Temple and Lehmann bounds for a power-law potential in the s wave

In the continuum in three dimensions, H = −∇² + V(r) (ħ = 1, mass ½), with V(r) = r^(4/3). Bound the lowest level E with ℓ = 0, using N-term polynomials in r times r e^(−r) or in r² times r e^(−0.35r²) as reduced radial functions. Errors are relative to the kinetic energy.

Bounds are rounded outwards (lower ones down, upper ones up), and Temple's parameter ρ is rounded down. Errors and the gap come from the printed numbers.

Temple's bound, E ≥ ⟨H⟩ − σ²/(ρ − ⟨H⟩) with σ² = ⟨H²⟩ − ⟨H⟩², follows from (H − E)(H − ρ) ≥ 0. It needs a ρ above ⟨H⟩ and no higher than the rest of this sector's spectrum. Interval arithmetic shows V ≥ 10.7268 − 0.00221184/sinh²(0.24r) − 10.328256 sech²(0.24r). That Pöschl–Teller potential, a constant plus α²s(s − 1)/sinh²(αr) − α²b(b + 1) sech²(αr) with α = 0.24, s = 0.96 and b = 12.9, adds −α²(b − s − 2n)² to that constant for n nodes. It therefore has its second level at 10.7268 − (0.24·9.94)² ≈ 5.036, so take ρ = 5. For reference, node counting gives 2.59541435 < E < 2.59541436, with a kinetic energy near 1.04. The tables give the N-term Ritz upper bound, that state's variance and Temple bound, and Lehmann's lower bound. Brackets give errors from the middle of the node count's interval.

For u = r e^(−r), Hu/u = 2/r − 1 + r^(4/3). ⟨1/r⟩ = 1 and ⟨r^(4/3)⟩ ≈ 1.83752, so ⟨H⟩ ≈ 2.83752. The square is 4/r² − 4/r + 1 + 4r^(1/3) − 2r^(4/3) + r^(8/3), so ⟨H²⟩ ≈ 8.00000 − 4.00000 + 1.00000 + 4.41005 − 3.67504 + 5.40610 ≈ 11.1411 and σ² ≈ 3.090. Temple subtracts 3.090/2.162 ≈ 1.429.
With u normalized and ru added, the matrices of 1, H and H² are S ≈ [[1, 1.5], [1.5, 3]], H ≈ [[2.83752, 4.4813], [4.4813, 11.6168]] and G ≈ [[11.1411, 13.6748], [13.6748, 57.3243]]. From the unrounded entries, Ritz's equation is λ² − 8.91395λ + 17.1745 ≈ 0. Lehmann's bound, the best Temple bound in the span, is the root below ρ of det(G − ρH − λ(H − ρS)), here λ² − 22.6931λ + 41.1523 ≈ 0.
N | Ritz | its σ² | its Temple bound | Lehmann
1 | 2.84 (24%) | 3.09 | 1.40 (115%) | 1.40 (115%)
2 | 2.82 (22%) | 4.04 | 0.96 (157%) | 1.98 (59%)
3 | 2.683 (8.4%) | 0.920 | 2.28 (30%) | 2.523 (7.0%)
4 | 2.609 (1.3%) | 0.221 | 2.516 (7.6%) | 2.568 (2.6%)
6 | 2.6012 (0.56%) | 0.239 | 2.501 (9.1%) | 2.584 (1.1%)
8 | 2.59576 (0.033%) | 0.00942 | 2.5918 (0.35%) | 2.5941 (0.13%)
At N = 8 (70 ms), the Ritz state's innermost 1% of probability carries 32% of σ², and its outermost 1% carries 55%.

For u = r e^(−0.35r²), Hu/u = 2.1 + r^(4/3) − 0.49r². ⟨r^(4/3)⟩ ≈ 1.549124882 and ⟨r²⟩ = 15/7 ≈ 2.142857143, so ⟨H⟩ ≈ 2.599124882. The square is 4.41 + 4.2r^(4/3) − 2.058r² + r^(8/3) − 0.98r^(10/3) + 0.2401r⁴, so ⟨H²⟩ ≈ 4.41000000 + 6.50632450 − 4.41000000 + 3.13085681 − 4.69901214 + 1.83750000 ≈ 6.77566917 and σ² ≈ 0.02021902. Temple subtracts 0.02021902/2.400875 ≈ 0.008422.
Adding r²u gives S ≈ [[1, 2.14286], [2.14286, 7.65306]], H ≈ [[2.59912, 5.54491], [5.54491, 27.5841]] and G ≈ [[6.77567, 14.3722], [14.3722, 111.963]]. From the unrounded entries, Ritz's equation is λ² − 7.745750λ + 13.37652 ≈ 0. Lehmann's is λ² − 8.614391λ + 15.60707 ≈ 0.
N | Ritz | its σ² | its Temple bound | Lehmann
1 | 2.5992 (0.36%) | 0.0202 | 2.5907 (0.45%) | 2.5907 (0.45%)
2 | 2.59905 (0.35%) | 0.0203 | 2.5905 (0.47%) | 2.5911 (0.41%)
3 | 2.59571 (0.028%) | 0.00310 | 2.59442 (0.096%) | 2.59457 (0.081%)
4 | 2.595552 (0.013%) | 0.00175 | 2.59482 (0.057%) | 2.59483 (0.056%)
6 | 2.595438 (0.0023%) | 0.000463 | 2.59524 (0.017%) | 2.59524 (0.017%)
8 | 2.5954212 (0.00066%) | 0.000187 | 2.595343 (0.0069%) | 2.595344 (0.0068%)
At N = 8 (80 ms), the Ritz state's innermost 1% of probability carries 35% of σ², and its outermost 1% carries 10%. The node count's ρ = 5.09 would take Lehmann's bound to 2.595349 (0.0063%).

With ρ = 5, the tables give at best 2.595344 ≤ E ≤ 2.5954212, a gap of 0.0074%.